Bottom of the lowest band, from local energies, in a tetragonal lattice with space group P4̄2c

A particle in the infinite continuum has H = −∇² + V, where

V = −0.8 C₁ + 0.6 C₂ + 0.6 C₃
C₁ = cos x + cos y
C₂ = cos x sin z − cos y sin z
C₃ = sin 2x sin y cos z − sin x sin 2y cos z

The coordinates are the phases bᵢ·r of the cell's reciprocal basis, so ∇² = ∂x² + ∂y² + 0.75∂z², with energies in units of ħ²b₁²/2m. Reciprocal vectors G = (h, j, l) have integer entries, and |G|² = h² + j² + 0.75l². Bound the least energy E₀, which is measured from V's mean.

Bounds are rounded outwards (lower ones down, upper ones up). Percentages come from the printed numbers.

Term by term V ≥ −(0.8×2 + 0.6×2 + 0.6×2) = −4, and subdividing the cell proves V ≥ v = −1.61. To improve on E₀ ≥ −1.61, write H = (∇ + ∇S)†·(∇ + ∇S) + ε, with S real and periodic. Here ε = V + ∇²S − |∇S|² is the local energy of exp(−S). The first term is nonnegative and annihilates exp(−S), so min ε ≤ E₀ ≤ max ε (Barta).

Build S from C₁, C₂ and C₃. Each symmetrized wave C below has −∇²C = tC, so its coefficient in ∇Cᵢ·∇Cⱼ is that in CᵢCⱼ times (tᵢ + tⱼ − t)/2.

wave | t | size at most
C₁ | 1 | 2
C₂ | 1.75 | 2
C₃ | 5.75 | 2
C₄ = cos x cos y | 2 | 1
C₅ = cos 2z | 3 | 1
C₆ = cos 2x + cos 2y | 4 | 2
C₇ = cos 2x sin z − cos 2y sin z | 4.75 | 2
C₈ = cos x cos y cos 2z | 5 | 1
C₉ = sin x sin y sin 2z | 5 | 1
C₁₀ = cos 2x cos 2z + cos 2y cos 2z | 7 | 2
C₁₁ = cos 3x cos y + cos x cos 3y | 10 | 2
C₁₂ = sin 3x sin y cos z − sin x sin 3y cos z | 10.75 | 2
C₁₃ = sin 2x sin 2y sin 2z | 11 | 1
C₁₄ = cos 3x cos y cos 2z + cos x cos 3y cos 2z | 13 | 2
C₁₅ = sin 3x sin y sin 2z + sin x sin 3y sin 2z | 13 | 2
C₁₆ = cos 4x + cos 4y | 16 | 2
C₁₇ = cos 3x cos 3y | 18 | 1
C₁₈ = cos 4x cos 2z + cos 4y cos 2z | 19 | 2
C₁₉ = cos 4x cos 2y + cos 2x cos 4y | 20 | 2
C₂₀ = cos 3x cos 3y cos 2z | 21 | 1
C₂₁ = cos 4x cos 2y cos 2z + cos 2x cos 4y cos 2z | 23 | 2

C₁² = 1 + 2 C₄ + (1/2) C₆, so |∇C₁|² = 1 − (1/2) C₆
C₁C₂ = (1/2) C₇, so ∇C₁·∇C₂ = −(1/2) C₇
C₁C₃ = (1/2) C₁₂, so ∇C₁·∇C₃ = −C₁₂
C₂² = 1/2 − C₄ − (1/2) C₅ + (1/4) C₆ + C₈ − (1/4) C₁₀, so |∇C₂|² = 7/8 − (3/4) C₄ − (1/8) C₅ − (1/16) C₆ − (3/4) C₈ + (7/16) C₁₀
C₂C₃ = (1/2) C₉ − (1/2) C₁₃ + (1/4) C₁₅, so ∇C₂·∇C₃ = (5/8) C₉ + (7/8) C₁₃ − (11/16) C₁₅
C₃² = 1/4 − (1/4) C₄ + (1/4) C₅ − (1/8) C₆ − (1/4) C₈ − (1/8) C₁₀ + (1/4) C₁₁ + (1/4) C₁₄ − (1/8) C₁₆ − (1/4) C₁₇ − (1/8) C₁₈ + (1/8) C₁₉ − (1/4) C₂₀ + (1/8) C₂₁, so |∇C₃|² = 23/16 − (19/16) C₄ + (17/16) C₅ − (15/32) C₆ − (13/16) C₈ − (9/32) C₁₀ + (3/16) C₁₁ − (3/16) C₁₄ + (9/32) C₁₆ + (13/16) C₁₇ + (15/32) C₁₈ − (17/32) C₁₉ + (19/16) C₂₀ − (23/32) C₂₁

For S = s₁C₁ + s₂C₂ + s₃C₃, ε has mean −s₁² − 0.875 s₂² − 1.4375 s₃², and its terms include C₁ times −0.8 − s₁, C₂ times 0.6 − 1.75 s₂ and C₃ times 0.6 − 5.75 s₃.

The coefficients −0.8, 12/35 and 12/115 would make ∇²S cancel V. Tuned for a term-by-term estimate, S = −0.23 C₁ + 0.34 C₂ + 0.1 C₃ gives
ε = −0.168425 − 0.57 C₁ + 0.005 C₂ + 0.025 C₃ + 0.098575 C₄ + 0.003825 C₅ + 0.0383625 C₆ − 0.0782 C₇ + 0.094825 C₈ − 0.0425 C₉ − 0.0477625 C₁₀ − 0.001875 C₁₁ − 0.046 C₁₂ − 0.0595 C₁₃ + 0.001875 C₁₄ + 0.04675 C₁₅ − 0.0028125 C₁₆ − 0.008125 C₁₇ − 0.0046875 C₁₈ + 0.0053125 C₁₉ − 0.011875 C₂₀ + 0.0071875 C₂₁.
The waves add up to at most 2.0809 in size, so E₀ ≥ −2.250, which is no better than v.

Tuned for the true minimum, S = −0.46 C₁ + 0.18 C₂ + 0.086 C₃ gives
ε = −0.25058175 − 0.34 C₁ + 0.285 C₂ + 0.1055 C₃ + 0.03308275 C₄ − 0.00380825 C₅ + 0.111291875 C₆ − 0.0828 C₇ + 0.03030925 C₈ − 0.01935 C₉ − 0.012094875 C₁₀ − 0.00138675 C₁₁ − 0.07912 C₁₂ − 0.02709 C₁₃ + 0.00138675 C₁₄ + 0.021285 C₁₅ − 0.002080125 C₁₆ − 0.00600925 C₁₇ − 0.003466875 C₁₈ + 0.003929125 C₁₉ − 0.00878275 C₂₀ + 0.005315875 C₂₁.
At (0, π/2, 3π/2), ε ≈ −0.703, and subdivision proves −0.738 ≤ ε ≤ 0.69 everywhere.

Since min ε is concave in S, it can be maximized numerically, and then proved by subdivision. The listed waves join S in order of their terms' sizes in the last ε above. The shortfall is measured from the upper end of −0.57523 ≤ E₀ ≤ −0.57522, which Ritz's method and a Schur complement give in 455 fully symmetric functions (the ground state is positive, so it has that symmetry).

waves in S | rounded coefficients of C₁, C₂, C₃ | E₀ ≥ | relative shortfall | time
C₁, C₂ and C₃ | −0.46, 0.18, 0.087 | −0.738 | 28% | 0.6 s
+ C₆, C₇ | −0.56, 0.25, 0.087 | −0.660 | 15% | 2.5 s
+ C₄, C₁₂, C₁₅ | −0.58, 0.24, 0.097 | −0.636 | 11% | 0.7 s
+ C₈, C₉, C₁₀, C₁₃, C₂₁ | −0.59, 0.25, 0.093 | −0.623 | 8.3% | 0.8 s
+ C₅, C₁₁, C₁₄, C₁₆, C₁₇, C₁₈, C₁₉, C₂₀ | −0.60, 0.25, 0.095 | −0.610 | 6.0% | 0.9 s
+ 21 more from the previous row's ε | −0.66, 0.28, 0.099 | −0.5824 | 1.2% | 1.7 s

Add one wave to C₁, C₂ and C₃ and optimize again, for six of the 18 others. C₆ with a rounded coefficient of 0.019 gives E₀ ≥ −0.686 (removing 32% of the shortfall). C₄, C₇, C₈, C₁₂ and C₁₅ each remove little or nothing.

Second-order perturbation theory gives −0.8²×1/1 − 0.6²×(1/2)/1.75 − 0.6²×(1/4)/5.75 ≈ −0.7585, which is provably too low, by about 32% of |E₀|.